21 + 12 unequal charges on the sphere S² with the Coulomb repulsion 1/r

33 classical particles lie on the unit sphere in ℝ³: 21 of kind A with charge q = 1 and 12 of kind B with charge q = 2. A pair at chord distance r has the energy qq′ times 1/r. Enclose the lowest total energy E₀.

Bounds are rounded outwards (lower ones down, upper ones up). Unless stated otherwise, gaps come from the printed bounds.

With t = x·y = 1 − r²/2, two unit charges have f(t) = 1/(2 − 2t)^(1/2). The zonal polynomials of S² are P₁ = t, P₂ = (3t² − 1)/2, P₃ = (5t³ − 3t)/2, P₄ = (35t⁴ − 30t² + 3)/8, … By the addition theorem, Σ_ij z_i z_j P_k(t_ij) ≥ 0 for any weights z.

First take z = q. Then any h = Σ c_k P_k ≤ f with c₁, c₂, … ≥ 0 gives E₀ ≥ [2025c₀ − 69h(1)]/2, as Σq = 45 and Σq² = 69. That is the Delsarte–Yudin problem for M = 675/23 ≈ 29.348 equal particles. If their low multipoles vanished, a particle's partners would have Σ t^j = M⟨t^j⟩ − 1, with the uniform average ⟨t^j⟩, that is −1, 8.7826, −1, 4.8696, −1, 3.1925, … The best h of degree m touches f at the nodes t of their Gauss or Radau rule, with weights w, and proves 34.5 Σ w f. The table skips some m, and uses the unrounded t and w.
m | t (w) | f(t) | lower bound
1 | −0.035 (28.35) | 0.6950 | 679
2 | −1 (7.06), 0.285 (21.29) | 0.5000, 0.8360 | 735.7
3 | −0.595 (14.07), 0.516 (14.28) | 0.5599, 1.016 | 772.5
4 | −1 (3.11), −0.323 (14.36), 0.620 (10.88) | 0.5000, 0.6148, 1.147 | 788.6
5 | −0.787 (7.7), −0.054 (12.39), 0.694 (8.26) | 0.5289, 0.6888, 1.278 | 798.9
8 | −1 (0.95), −0.770 (5.45), −0.296 (8.09), 0.275 (8.2), 0.760 (5.65) | 0.5000, 0.5315, 0.6211, 0.8303, 1.445 | 806.28

A single h touches f at the same t for all pairs, whatever their charges. Instead give pairs of the kinds a and b their own h_ab = c_ab + Σ G_k[a, b] P_k ≤ f. If the matrices G_k are positive semidefinite, each multipole term T_k = ½ Σ_ij q_i q_j G_k[a_i, a_j] P_k(t_ij) is nonnegative, and E is a constant plus Σ_pairs qq′(f − h_ab) + Σ T_k. A certificate of degree 4, checked in interval arithmetic, is
h_AA = 0.8519 + 0.611 P₁ + 0.392 P₂ + 0.229 P₃ + 0.096 P₄
h_AB = 0.8496 + 0.592 P₁ + 0.366 P₂ + 0.199 P₃ + 0.075 P₄
h_BB = 0.8457 + 0.574 P₁ + 0.342 P₂ + 0.173 P₃ + 0.059 P₄
The G_k pass an exact positivity test, with determinants 0.00025, 0.00011, 1.6×10⁻⁵, 3.9×10⁻⁵. The constant is qq′c_ab for each pair, less ½q² Σ_k G_k[a, a] for each particle:
E₀ ≥ 210 × 0.8519 + 504 × 0.8496 + 264 × 0.8457 − 10.5 × 1.328 − 24 × 1.148 = 788.8662.

Semidefinite programs give the best certificates. The middle columns are the dual optimum's nearest shell with at least 0.05 partners, as t (partners), and are uncertified.
degree | A around A | A around B | B around B | lower bound | seconds
1 | −0.011 (20) | −0.034 (21) | −0.058 (11) | 679 | 0.04
2 | 0.318 (15.58) | 0.286 (15.25) | 0.253 (8.55) | 735.9 | 0.06
4 | 0.665 (8.93) | 0.621 (6.77) | 0.574 (5.03) | 789.1 | 0.1
7 | 0.817 (4.4) | 0.754 (3.75) | 0.681 (3.19) | 807.33 | 0.2
10 | 0.838 (2.32) | 0.77 (5.19) | 0.68 (1.61) | 808.650 | 0.3
16 | 0.836 (2.03) | 0.773 (5.44) | 0.696 (1.08) | 808.805 | 0.6
24 | 0.836 (2.03) | 0.774 (5.44) | 0.696 (1.07) | 808.808 | 0.9

The best of 800 numerical descents (point group C1) has its nearest pairs in these ranges (up to four in a row).
pairs | t (partners) | energy of all such pairs
A around A | 0.87 to 0.78 (3.05), 0.65 to −0.36 (11.71), −0.46 to −1 (5.24) | 185.790
A around B | 0.8 to 0.72 (3.92), 0.47 to −1 (17.08) | 410.165
B around B | 0.73 to 0.68 (2.33), 0.31 to 0.17 (3.17), 0.05 to −0.04 (1), −0.22 (0.5) | 213.166
So 808.808 ≤ E₀ ≤ 809.121. Relative to the correlation energy (the 168.9 saved over random positions), the gap is 1.7% with a single h of degree 8, and with matrices 77% at degree 1, 43% at 2, 12% at 4, 1.1% at 7, 0.28% at 10, 0.19% at 16 and 0.19% at 24.

From unrounded values, the last gap comes from f − h on AA pairs (24%), f − h on AB pairs (13%), T₁ (13%), T₉ (6%) and other terms, each no larger (44% in all). In the degree-24 certificate, the top eigenvectors of G₁, G₂, …, times the charges, weight a B 1.89, 1.78, 1.64, 1.47, 1.27, 1.03, 0.73, 0.35 times as much as an A, against the charge ratio 2.